Three charges in a plane, odd under reflection: finding a lower bound with a short, complete proof

Particles 1 and 2 move in the xy plane with masses 1 and 10 and charges −1 and −1, around a fixed particle 3 of charge 4. The distances of 1 and 2 from 3 are a and b, and from each other u. Throughout, ∇² stands for Σ∇ᵢ²/mᵢ and ∇f·∇g for Σ∇ᵢf·∇ᵢg/mᵢ, summed over the moving particles. E is the lowest level with orbital angular momentum 0 whose spatial wave function is odd under y → −y. In units with ħ = 1, in which the Coulomb energy of unit charges at unit distance is 1,
  H = −∇²/2 + V, with V = −4/a − 4/b + 1/u.
A large variational calculation gives E ≈ −37.5654 (computed), and the continuum for this symmetry starts at −320/9 (the symmetry rules out s orbitals). The task is to prove a lower bound without a basis set.

The configurations are |a − b| ≤ u ≤ a + b. The cosines of the triangle's angles at 1, 2 and 3 are c₁ = (a² + u² − b²)/(2au), c₂ = (b² + u² − a²)/(2bu) and c = (a² + b² − u²)/(2ab). The Cartesian coordinates x₁, y₁, x₂, y₂ are measured from 3. The lowest state is unique and has no nodes beyond those that its symmetry forces, so it is χ times a function of a, b and u, where χ = x₁y₂ − y₁x₂. As ∇²χ = 0, ∇²(χf) = χΔf, where Δf = ∇²f + 2∇χ·∇f/χ. Then
  |∇a|² = 1, |∇b|² = 1/10, |∇u|² = 11/10, ∇a·∇b = 0, ∇a·∇u = c₁, ∇b·∇u = c₂/10, Δa = 3/a, Δb = 3/(10b), Δu = 33/(10u).

The local energy of φ = χ exp(−S) is
  W = Hφ/φ = V + ΔS/2 − |∇S|²/2.
For any state ψ of this form, integration by parts gives ⟨ψ|H − W|ψ⟩ = ∫|∇ψ − ψ∇φ/φ|²/2 ≥ 0, so E ≥ inf W (Barta's inequality). Here S must be finite inside the region. It may have cusps, but no kink across a surface, which would add a delta function to W. To be checked by hand, the proof must be short, so allow at most 40 terms in the numerator of W minus a constant, as one fraction in a, b and u. Limits are for ε → 0⁺. Proved bounds are rounded outwards.

A beam search adds simple terms to S one at a time, within that limit, with constants sized from the variational calculation. At each step it keeps up to three forms of S, judged by their gap to the computed E and the length of the numerator, and in all it tries about 80. The steps below retrace the start of the winning form, and show in hindsight that all but the last fall short of the final bound. Each new term is compared with others that are picked afterwards, from those that do clearly worse, or from the best few of those that are too long for the search.

Start with S = αa + βb, for which
  W = (3α − 8)/(2a) + (3β − 80)/(20b) + 1/u − α²/2 − β²/20.
A search over simple configurations finds a few that bound inf W from above.
  At a = 0.1 + ε, b = ε, u = 0.1 (particle 2 at 3, in line on the same side of 3), εW tends to C₁ = 3β/20 − 4, which must not be negative.
  At a = ε, b = 0.1, u = 0.1 + ε (particle 1 at 3, in line on opposite sides of 3), εW tends to C₂ = 3α/2 − 4, which must not be negative.
  At a = 2/ε, b = 1/ε, u = 1/ε (both far away, in line on the same side of 3), W tends to W₁ = −α²/2 − β²/20.
So inf W ≤ W₁ + 16C₁ + 5C₂/3 = −α²/2 − β²/20 + 5α/2 + 12β/5 − 212/3 = −4649/120 − (2α − 5)²/8 − (β − 24)²/20. Whatever the coefficients, that is at most −38.7.

Some candidates for a term γf, with all the coefficients optimized (computed):
  f | terms in the numerator | best γ | inf W
  (u − a)/(2 + a + u) | 62 | no gain (meaning under about 1% of what is left to gain)
  (a − b)²/(0.5 + u) | 90 | no gain
  a²/(2 + a) | 16 | no gain
  ab/(a + b) | 16 | 0.71 | −38.15
Another candidate within the limit, ab/(a + b + u), does better at this step. But the winning form has f = ab/(a + b), for which Δf = 3a/(10b(a + b)) + 3b/(a(a + b)) − a/(2(a + b)²) − 5b/(a + b)² + 11ab/(5(a + b)³), so that S = αa + βb + γab/(a + b).
The winning form has one more term, ln(0.5 + a), which raises inf W to about −37.77 (computed). But no short proof is found beyond this step, so stop here.
This step's optimum has α ≈ 2.28, β ≈ 26.0 and γ ≈ 0.707. To leave room to round the coefficients, aim for E ≥ −38.2. No short proof of that is found, so settle for E ≥ −38.4.

Round the coefficients to fractions one at a time, optimizing the rest again. Repeat with larger denominators, and keep the shortest proof found. With S = 7a/3 + 26b + 2ab/(3(a + b)),
  ∂S/∂a = 7/3 + 2b/(3(a + b)) − 2ab/(3(a + b)²) = (7a² + 14ab + 9b²)/(3(a + b)²)
  ∂S/∂b = 26 + 2a/(3(a + b)) − 2ab/(3(a + b)²) = 2(40a² + 78ab + 39b²)/(3(a + b)²)
  ∂S/∂u = 0
  ΔS = 7/a + 39/(5b) + a/(5b(a + b)) + 2b/(a(a + b)) − a/(3(a + b)²) − 10b/(3(a + b)²) + 22ab/(15(a + b)³)
Multiply W + 38.4 by D = 90abu(a + b)⁴, which is positive, one part at a time:
  D(V + 38.4) = 90a⁵b − 360a⁵u + 360a⁴b² − 1800a⁴bu + 540a³b³ − 3600a³b²u + 360a²b⁴ − 3600a²b³u + 90ab⁵ − 1800ab⁴u − 360b⁵u + 3456a⁵bu + 13824a⁴b²u + 20736a³b³u + 13824a²b⁴u + 3456ab⁵u
  DΔS/2 = 360a⁵u + 1731a⁴bu + 3369a³b²u + 3324a²b³u + 1731ab⁴u + 405b⁵u
  D|∇S|²/2 = 5abu(7a² + 14ab + 9b²)² + 2abu(40a² + 78ab + 39b²)²
    = 3445a⁵bu + 13460a⁴b²u + 20018a³b³u + 13428a²b⁴u + 3447ab⁵u
  N = D(W + 38.4) = 90a⁵b + 360a⁴b² − 69a⁴bu + 540a³b³ − 231a³b²u + 360a²b⁴ − 276a²b³u + 90ab⁵ − 69ab⁴u + 45b⁵u + 11a⁵bu + 364a⁴b²u + 718a³b³u + 396a²b⁴u + 9ab⁵u
Take out factors that can't be negative in any configuration:
  N = 3ab(23a³ + 77a²b + 92ab² + 23b³)(a + b − u) + 21a⁵b + 60a⁴b² + 33a³b³ + 15a²b⁴ + 21ab⁵ + 45b⁵u + 11a⁵bu + 364a⁴b²u + 718a³b³u + 396a²b⁴u + 9ab⁵u
In the final forms, every term is a product of squares and of factors that are nonnegative in the allowed ranges, so W ≥ −38.4 everywhere, and E ≥ −38.4.